Ising model on the simple cubic lattice, with J₁, J₂, J₃, J₄ and J₇

The infinite simple cubic lattice consists of the integer points (x, y, z), with metric R² = x² + y² + z². Each site has a spin σ = ±1, and H = Σ J σᵢσⱼ, counting each pair once, with couplings labelled by symmetry class.

class | R² | example | pairs per site
1 | 1 | (0,0,0) to (1,0,0) | 3
2 | 2 | (0,0,0) to (1,1,0) | 6
3 | 3 | (0,0,0) to (1,1,1) | 4
4 | 4 | (0,0,0) to (2,0,0) | 3
7 | 8 | (0,0,0) to (2,2,0) | 6

Bound the ground-state energy per site, E₀, for (J₁, J₂, J₃, J₄, J₇) = (−5, −2, 2, 5, −5), (−5, 1, −1, 1, 1), (12, 3, −2, 3, 1) and (20, 11, 10, 4, 1).

With spatial averages C = ⟨σᵢσⱼ⟩, the energy per site is E = 3J₁C₁ + 6J₂C₂ + 4J₃C₃ + 3J₄C₄ + 6J₇C₇. An inequality that holds in every state of a small cluster can be averaged over all the cluster's symmetry images. That makes it a linear constraint on these moments in any configuration, periodic or not. Below, a, b, c, … are the values on a cluster's sites, in order, and brackets give the classes of their pairs. Each step adds a constraint that the last optimum violates, and minimizes E again. The steps were picked from a wider search, with the final certificate known.

For (−5, −2, 2, 5, −5), E = −15C₁ − 12C₂ + 8C₃ + 15C₄ − 30C₇. Term by term, E ≥ −80 at the moments (C₁, C₂, C₃, C₄, C₇) = (1, 1, −1, −1, 1).
On the right triangle a (0,0,0), b (1,1,0), c (0,0,1) [ac in class 1; ab in 2; bc in 3], ⟨(b+c−a)²⟩ = 3 − 2C₁ − 2C₂ + 2C₃ ≥ 1, as the sum is odd, so L₁ = 1 − C₁ − C₂ + C₃ ≥ 0. It was −2 at the last optimum; now linear programming gives E ≥ −64 at (1, 1, 1, −1, 1).
On the straight row a (0,0,0), b (1,0,0), c (2,0,0) [ab, bc in 1; ac in 4], (a−b+c)² ≥ 1 gives L₂ = 1 − 2C₁ + C₄ ≥ 0. It was −2; now E ≥ −57 at (0, 1, 0, −1, 1).
On (0,0,0), (2,0,0), (1,1,0) [ac, bc in 2; ab in 4], (a+b−c)² ≥ 1 gives L₃ = 1 − 2C₂ + C₄ ≥ 0. It was −2; now E ≥ −53 at (0, 0, −1, −1, 1).
On (0,0,0), (2,0,0), (1,1,1) [ac, bc in 3; ab in 4], (a+b+c)² ≥ 1 gives L₄ = 1 + 2C₃ + C₄ ≥ 0. It was −2; now E ≥ −140/3 at (1/3, 1/3, −1/3, −1/3, 1).
On a (−1,0,0), b (0,0,0), c (1,0,0), d (0,−1,1), e (0,1,1) [ab, bc in 1; bd, be in 2; ad, ae, cd, ce in 3; ac, de in 4], ⟨(a−b+c+d+e)²⟩ = 5 − 4C₁ − 4C₂ + 8C₃ + 4C₄ ≥ 1, so L₅ = 1 − C₁ − C₂ + 2C₃ + C₄ ≥ 0. It was −2/3; now E ≥ −45 at (0, 0, 0, −1, 1).
The certificate is E + 45 = (11/2)L₂ + 4L₃ + 4L₅ + (3/2)(1 + C₄) + 30(1 − C₇), in which no term is negative. From above, a search of periodic cells suggests σ = −1 only where x + y − z ≡ 0, 1 mod 4 (4-site cell). Per cell 6 of 12, 12 of 24, 8 of 16, 12 of 12 and 0 of 24 pairs are antiparallel, which matches the optimum, so E₀ = −45.
Relative to the ordering energy (a uniformly random configuration’s energy minus this one’s), 45, the gap went 78%, 42%, 27%, 18%, 3.7%, 0, and dropping one constraint reopens it to 24% (L₂), 18% (L₃) or 3.7% (L₅). For general couplings the multipliers are (−3J₁ − 2J₃)/2 on L₂, −3J₂ − J₃ on L₃, 2J₃ on L₅, (3J₁ + 6J₂ + 6J₄)/2 on (1 + C₄) and −6J₇ on (1 − C₇). Varying J₃ alone, the proof holds for 0 ≤ J₃ ≤ 6.

For (−5, 1, −1, 1, 1), E = −15C₁ + 6C₂ − 4C₃ + 3C₄ + 6C₇. With L₁ to L₅, E ≥ −28 at (1, −1, 1, 1, −1).
On (0,0,0), (1,0,0), (0,1,0) [ab, ac in 1; bc in 2], (b+c−a)² ≥ 1 gives L₆ = 1 − 2C₁ + C₂ ≥ 0. It was −2; now E ≥ −19 at (0, −1, 1, −1, −1).
On (2,0,0), (0,2,0), (0,0,2) [all pairs in class 7], (a+b+c)² ≥ 1 gives L₇ = 1 + 3C₇ ≥ 0. It was −2; now E ≥ −15 at (0, −1, 1, −1, −1/3).
On the sites of L₄, (a+b−c)² ≥ 1 gives L₈ = 1 − 2C₃ + C₄ ≥ 0. It was −2; now E ≥ −12 at (1, 1, 1, 1, −1/3).
On (0,0,0), (2,2,0), (1,1,1) [ac, bc in 3; ab in 7], (a+b−c)² ≥ 1 gives L₉ = 1 − 2C₃ + C₇ ≥ 0. It was −4/3; now E ≥ −34/3 at (1/3, −1/3, 1/3, −1/3, −1/3).
On a (0,0,0), b (1,0,0), c (0,1,0), d (1,1,0), e (0,0,1) [ab, ac, ae, bd, cd in 1; ad, bc, be, ce in 2; de in 3], ⟨(b+c+e−a−d)²⟩ = 5 − 10C₁ + 8C₂ − 2C₃ ≥ 1, so L₁₀ = 2 − 5C₁ + 4C₂ − C₃ ≥ 0. It was −4/3; now E ≥ −10 at (7/9, 5/9, 1/3, 5/9, −1/3).
On the centred tetrahedron a (0,0,0), b (2,2,0), c (1,1,1), d (2,0,2), e (0,2,2) [ac, bc, cd, ce in 3; ab, ad, ae, bd, be, de in 7], ⟨(a+b−c+d+e)²⟩ = 5 − 8C₃ + 12C₇ ≥ 1, so L₁₁ = 1 − 2C₃ + 3C₇ ≥ 0. It was −2/3; now E ≥ −9 at (2/3, 1/3, 0, 1/3, −1/3).
The certificate is E + 9 = (2/3)L₁ + 3L₂ + (1/2)L₇ + (5/3)L₁₀ + (3/2)L₁₁. Take σ = −1 only where z ≡ 0, 1 mod 4 (4-site cell). Per cell 2 of 12, 8 of 24, 8 of 16, 4 of 12 and 16 of 24 pairs are antiparallel, which matches the optimum, so E₀ = −9.
Relative to the ordering energy, 9, the gap went 211%, 111%, 67%, 33%, 26%, 11%, 0, and dropping one constraint reopens it to 17% (L₂), 2.2% (L₇), 22% (L₁₀) or 11% (L₁₁). Dropping just L₁ costs nothing. As C₃ = (1/2)L₇ − (1/2)L₁₁, any configuration within ε of E₀ has −(1/3)ε ≤ C₃ ≤ ε.

For (12, 3, −2, 3, 1), E = 36C₁ + 18C₂ − 8C₃ + 9C₄ + 6C₇. With L₁ to L₁₁, E ≥ −65 at (−1, −1, 0, −1, −1/3).
On the sites of L₆, (a+b+c)² ≥ 1 gives L₁₂ = 1 + 2C₁ + C₂ ≥ 0. It was −2; now E ≥ −29 at (−1/2, 0, 0, −1, −1/3).
On the sites of L₂, (a+b+c)² ≥ 1 gives L₁₃ = 1 + 2C₁ + C₄ ≥ 0. It was −1; now E ≥ −80/3 at (−1/6, −2/3, 1/6, −2/3, −2/9).
On (1,0,0), (0,1,0), (0,0,1) [all pairs in class 2], (a+b+c)² ≥ 1 gives L₁₄ = 1 + 3C₂ ≥ 0. It was −1; now E ≥ −73/3 at (−1/3, −1/3, 1/3, −1/3, −1/9).
On the centred octahedron a (0,0,−1), b (0,−1,0), c (−1,0,0), d (0,0,0), e (1,0,0), f (0,1,0), g (0,0,1) [ad, bd, cd, de, df, dg in 1; ab, ac, ae, af, bc, be, bg, cf, cg, ef, eg, fg in 2; ag, bf, ce in 4], ⟨(a+b+c+3d+e+f+g)²⟩ = 15 + 36C₁ + 24C₂ + 6C₄ ≥ 1, so L₁₅ = 7 + 18C₁ + 12C₂ + 3C₄ ≥ 0. It was −4; now E ≥ −19 at (−2/3, 1/3, 1/2, 1/3, 0).
On a cluster of 18 sites, optimized weights (not listed), checked on all 2¹⁸ states, give L₁₆ = 38 + 72C₁ + 18C₂ − 32C₃ + 27C₄ + 9C₇ ≥ 0. It was −11; now E ≥ −225/13 at (−2/3, 1/3, 1/13, 1/3, −11/39).
The certificate is E + 225/13 = (20/13)L₁₁ + (27/26)L₁₃ + (33/26)L₁₅ + (2/13)L₁₆. Take σ = −1 only where 2x + 2y + z ≡ 0, 1 mod 4 (4-site cell). Per cell 10 of 12, 8 of 24, 8 of 16, 4 of 12 and 16 of 24 pairs are antiparallel, and the moments are (−2/3, 1/3, 0, 1/3, −1/3), so −225/13 ≤ E₀ ≤ −17. The gap, (2/13)·2 = 4/13, comes from L₁₆ = 2. The search did not close it.
Relative to the ordering energy, 17, the gap went 282%, 71%, 57%, 43%, 12%, 1.8%, and dropping one constraint widens it to 5.5% (L₁₁), 2.4% (L₁₃), 29% (L₁₅) or 12% (L₁₆). The simpler choice of σ = −1 only where y + z ≡ 0 mod 2 (2-site cell) has moments (−1/3, −1/3, 1, 1, 1), so the certificate's nonzero terms are L₁₁ = 2, L₁₃ = 4/3 and L₁₆ = 12, and it lies (20/13)·2 + (27/26)·(4/3) + (2/13)·12 = 82/13 above the lower bound.

For (20, 11, 10, 4, 1), E = 60C₁ + 66C₂ + 40C₃ + 12C₄ + 6C₇. With L₁ to L₁₆, E ≥ −72 at (−1/3, −1/3, −1, 1, −1/3).
On the sites of L₉, (a+b+c)² ≥ 1 gives L₁₇ = 1 + 2C₃ + C₇ ≥ 0. It was −4/3; now E ≥ −64 at (−1/3, −1/3, −1, 1, 1).
On a (0,0,0), b (1,0,0), c (0,1,0), d (1,1,0), e (0,0,1), f (1,0,1), g (0,1,1) [ab, ac, ae, bd, bf, cd, cg, ef, eg in 1; ad, af, ag, bc, be, ce, df, dg, fg in 2; bg, cf, de in 3], ⟨(a+b+c+d+e+f+g)²⟩ = 7 + 18C₁ + 18C₂ + 6C₃ ≥ 1, so L₁₈ = 1 + 3C₁ + 3C₂ + C₃ ≥ 0. It was −2; now E ≥ −36 at (0, −1/3, 0, −1, −1/3).
On a (1,1,−1), b (0,0,0), c (2,0,0), d (1,1,0), e (0,2,0), f (2,2,0), g (1,1,1) [ad, dg in 1; bd, cd, de, df in 2; ab, ac, ae, af, bg, cg, eg, fg in 3; ag, bc, be, cf, ef in 4; bf, ce in 7], ⟨(a+b+c+d+e+f+g)²⟩ = 7 + 4C₁ + 8C₂ + 16C₃ + 10C₄ + 4C₇ ≥ 1, so L₁₉ = 3 + 2C₁ + 4C₂ + 8C₃ + 5C₄ + 2C₇ ≥ 0. It was −4; now E ≥ −136/5 at (1/9, −1/3, −1/3, 13/45, −1/3).
On a (0,0,0), b (1,0,0), c (2,0,0), d (0,1,0), e (1,1,0), f (2,1,0), g (0,2,0), k (1,2,0), l (2,2,0), m (0,0,1), o (1,0,1), p (2,0,1), r (0,1,1), s (1,1,1), t (2,1,1), u (0,2,1), v (1,2,1), w (2,2,1), β (1,1,2), add these lines, whose means follow the arrows:
  4es + 2(be + de + ef + ek + os + rs + st + sv + sβ) + bo + dr + ft + kv + mo + mr + op + pt + ru + tw + uv + vw → 34C₁
  2(bs + ds + eo + er + et + ev + fs + ks + ms + ps + su + sw) + bd + bf + bm + bp + dk + dm + du + fk + fp + fw + ku + kw + or + ot + oβ + rv + rβ + tv + tβ + vβ → 44C₂
  3(mβ + pβ + uβ + wβ) + 2(em + ep + eu + ew) + br + bt + do + dv + fo + fv + kr + kt → 28C₃
  2eβ + bk + df + mp + mu + ov + pw + rt + uw → 10C₄
  3(mw + pu) + 2(al + cg) → 10C₇
  bv + bβ + dt + dβ + fr + fβ + ko + kβ + mt + mv + ou + ow + pr + pv + rw + tu − 2(ap + au + cm + cw + gm + gw + lp + lu) → 0, in a further class 5, with R² = 5
  bu + bw + dp + dw + fm + fu + km + kp − 2(aβ + cβ + gβ + lβ) → 0, in a further class 6, with R² = 6
Over 2¹⁹ states the least sum is −18, so L₂₀ = 9 + 17C₁ + 22C₂ + 14C₃ + 5C₄ + 5C₇ ≥ 0. It was −4/3, but (1/5, −1/3, −3/5, 7/15, 1/5) still reaches −136/5.
On a cluster of 18 sites, optimized weights (not listed), checked on all 2¹⁸ states, give L₂₁ = 16 + 11C₁ + 20C₂ + 34C₃ + 14C₄ + 7C₇ ≥ 0. It was −14/15; now E ≥ −514/19 at (1/19, −4/19, −10/19, 7/19, 1/19).
The certificate is E + 514/19 = (6/19)L₁₇ + (1616/95)L₁₈ + (33/19)L₁₉ + (21/95)L₂₀ + (3/19)L₂₁. Take σ = −1 only where x + 4y − z ≡ 0, 1, 2, 3 mod 8 (8-site cell). Per cell 12 of 24, 28 of 48, 24 of 32, 8 of 24 and 24 of 48 pairs are antiparallel, and the moments are (0, −1/6, −1/2, 1/3, 0), so −514/19 ≤ E₀ ≤ −27. The gap, (3/19)·(1/3) = 1/19, comes from L₂₁ = 1/3. The search did not close it.
Relative to the ordering energy, 27, the gap went 167%, 137%, 33%, 0.74%, 0.74%, 0.19%, and dropping one constraint widens it to 0.85% (L₁₇), 58% (L₁₈), 11% (L₁₉), 0.74% (L₂₀) or 0.74% (L₂₁). The simpler choice of σ = −1 only where x + 2y − z ≡ 0, 1 mod 4 (4-site cell) has moments (−1/3, 0, 0, −1/3, −1/3), so the certificate's nonzero terms are L₁₇ = 2/3 and L₂₁ = 16/3, and it lies (6/19)·(2/3) + (3/19)·(16/3) = 20/19 above the lower bound.

The searches whose results were kept took 6 s.